Moment hierarchy for the spin-1/2 Heisenberg model on the doubly decorated honeycomb lattice, J = (1, 1)

Spins 1/2 sit on the infinite honeycomb lattice with two extra sites in a row on every bond. Its 2D cell has eight sites (A1, A2, B1 to B6), and B6(−1,0) is B6 shifted by (−1,0) cells. Each cell's nine bonds form two symmetry classes:
class 1, J₁ = 1: A1–B1, A1–B2, A1–B3, A2–B4, A2–B5, A2–B6 (making three-arm stars)
class 2, J₂ = 1: B1–B4, B2–B6(−1,0), B3–B5(0,−1) (making dimers)
H = Σ J Sᵢ·Sⱼ counts each bond once, with ħ = 1. Bound the ground-state energy per site, e.

Bounds and proved ranges are rounded outwards (lower ends down, upper ends up). Gaps and percentages come from the printed numbers.

Let c₁, c₂ be the means of ⟨S·S⟩ over each class. Then e = 0.75 c₁ + 0.375 c₂. Squares give a first bound. Their four-spin terms cancel by S×S = iS, and an unbonded pair is given its extreme S·S.
Let S be A1's spin, and L₁ the sum over B1, B2, B3. For U = −2.5 S − 0.5 L₁ + iS×L₁ and V = 1.2 + S·L₁,
  0 ≤ U†·U + V² = 6.1275 + 7.9 S·L₁ + L₁².
On average S·L₁ = 3c₁ and L₁² ≤ 3.75, so 23.7 c₁ ≥ −9.8775.
Let S be B1's spin, and L₁ the spin of A1 and L₂ the spin of B4. For U = −1.8 S − 0.4 L₁ − 0.5 L₂ + iS×(0.8 L₁ + L₂) and V = 0.9 + S·(0.8 L₁ + L₂),
  0 ≤ U†·U + V² = 3.24 + 4.48 S·L₁ + 5.2 S·L₂ + 0.64 L₁² + 1.6 L₁·L₂ + L₂².
On average S·L₁ = c₁, S·L₂ = c₂, L₁² = 0.75, L₁·L₂ ≤ 0.25 and L₂² = 0.75, so 4.48 c₁ + 5.2 c₂ ≥ −4.87.
Multiplying by 0.01801 and 0.07212 and adding gives e ≥ −0.52912 + R, with the remainder R = 0.00007 c₁ − 0.00003 c₂ (rounded away from zero). Since c₁ ≥ −3/4 and c₂ ≤ 1/4, R ≥ −0.00006. So e ≥ −0.5292.

Any state bounds e from above. These repeat a unit along the given cell vectors, perhaps with commuting or disjoint gates on top, so that interval arithmetic can evaluate them on the infinite lattice.
optimized unit | repeated by | e ≤
eight unentangled spins | (1,0) (0,1) | −0.2812
eight spins with 9 commuting gates exp(−iθSᶻSᶻ), one a bond, in local axes | (1,0) (0,1) | −0.4308
one 16-site cluster | (1,0) (1,−2) | −0.4372
one 16-site cluster joined by three 4-site gates | (1,0) (1,−2) | −0.4563

The matrix ⟨P†Q⟩ over any list of operators is positive semidefinite in every state. A ground state averaged over symmetries keeps its energy, so entries can be equated under translations and 12 point operations, and many vanish or coincide by spin symmetries and time reversal. Optimizing over the remaining entries, or moments, is a semidefinite program, whose dual certificate is verified in interval arithmetic. Lists are centred on A1 and B1, with 1 included, and reach is the sum of an operator's sites' distances from the centre, in bonds. For example, with A1, B1, B2 as sites 0 to 2, the matrix's real part, summed over components, includes
P \ Q | S₀ | S₁ | S₂ | iS₀×S₁ | iS₀×S₂
S₀ | 3/4 | c₁ | c₁ | −c₁ | −c₁
S₁ | c₁ | 3/4 | ⟨S₁·S₂⟩ | c₁ | 0
S₂ | c₁ | ⟨S₁·S₂⟩ | 3/4 | 0 | c₁
iS₀×S₁ | −c₁ | c₁ | 0 | 3/8 − (1/2)c₁ | (1/2)⟨S₁·S₂⟩
iS₀×S₂ | −c₁ | 0 | c₁ | (1/2)⟨S₁·S₂⟩ | 3/8 − (1/2)c₁

rung | operators added (how many at each centre) | moments | e ≥ | relative gap to −0.4563 | uncertified c₁, c₂ | seconds
1 | Sᵢ to reach 1 (4+3) | 4 | −0.8438 | 85% | −0.75, −0.75 | <0.1
2 | Sᵢ to reach 8 (52+48) | 80 | −0.8438 | 85% | −0.75, −0.75 | <0.1
3 | Sᵢ·Sⱼ on bonds to reach 15 (51+47) | 164 | −0.6255 | 37% | −0.52, −0.62 | <0.1
4 | Sᵢ×Sⱼ on bonds to reach 15 (51+47) | 332 | −0.4867 | 6.7% | −0.40, −0.50 | 0.3
5 | rank-2 SᵢSⱼ on bonds to reach 15 (51+47) | 332 | −0.4867 | 6.7% | −0.40, −0.50 | 0.3
6 | products of spins two steps apart to reach 10 (90+90) | 886 | −0.4826 | 5.8% | −0.38, −0.52 | 1
7 | three-spin products to reach 9 (60+56) | 1384 | −0.4749 | 4.1% | −0.37, −0.52 | 3
8 | products of spins two steps apart to reach 14 (180+156); three-spin products to reach 23 (240+224) | 3322 | −0.4745 | 4.0% | −0.37, −0.52 | 29
Rank 2 is the symmetric traceless part of the tensor product, and pairs two steps apart get all three products. Three-spin products live on connected triples, as Sᵢ(Sⱼ·Sₖ) and Sᵢ·(Sⱼ×Sₖ). The levels of a two-arm star require c₁ + c₂ ≥ −1, but rungs 1, 2 and 3 have −1.50, −1.50 and −1.14. Rung 4 has −0.90.

Starting from rung 7's −0.4749, each group of operators is either dropped or extended by one shell, and the extensions' gains were used to choose rung 8:
operators | e ≥ if dropped | next reach (how many) | moments | e ≥ if extended
Sᵢ | −0.4765 | not run | – | –
Sᵢ·Sⱼ on bonds | −0.4750 | not run | – | –
Sᵢ×Sⱼ on bonds | −0.4800 | not run | – | –
rank-2 SᵢSⱼ on bonds | −0.4749 | not run | – | –
products of spins two steps apart | −0.4763 | 12 (126+120) | 1526 | −0.4748
three-spin products | −0.4826 | 11 (72+56) | 1431 | −0.4749
Dropping three-spin products costs most, 0.0077 or 41% of that rung's gap. Adding Sᵢ·Sⱼ on bonds gained 0.2183 at first, but only 0.0001 of that is lost by dropping them now.

Rung 8 raises the −0.5292 worked out above to −0.4745, with a separate certificate that isn't printed. So −0.4745 ≤ e ≤ −0.4563, which is 0.1751 to 0.1933 below the unentangled state's −0.2812. Quantum Monte Carlo on 800 sites at temperature 1/40 gives an uncertified −0.4625 ± 0.0001, 66% of the way from the lower bound to the upper. Minimizing and maximizing a mean under rung 7 and e ≤ −0.4563 bounds it too.
symmetry-averaged mean | rung 8, uncertified | best trial state | proved range
c₁ | −0.371 | −0.355 | −0.409 to −0.295
c₂ | −0.522 | −0.508 | −0.627 to −0.398
S·S on A1–B4 (2 steps) | 0.192 | not run | 0.114 to 0.228
S·S on A1–A2 (3 steps) | −0.170 | not run | −0.336 to 0.029
S·S on A1–B5 (4 steps) | 0.137 | not run | −0.039 to 0.218

At other values of J₂, rung 7 and a state with commuting gates, its repeating unit and angles chosen afresh for each row, give these bounds, beside the rung's uncertified means:
J₂ | e ≥ | e ≤ | relative gap | c₁ | c₂ | S·S on A1–B4
0.25 | −0.3442 | −0.3259 | 5.6% | −0.41 | −0.39 | 0.18
0.5 | −0.3838 | −0.3536 | 8.5% | −0.40 | −0.45 | 0.18
0.75 | −0.4276 | −0.3888 | 10% | −0.39 | −0.49 | 0.19
1.25 | −0.5253 | −0.4786 | 9.8% | −0.35 | −0.55 | 0.20
1.5 | −0.5784 | −0.5310 | 8.9% | −0.34 | −0.58 | 0.20
2 | −0.6913 | −0.6459 | 7.0% | −0.30 | −0.62 | 0.19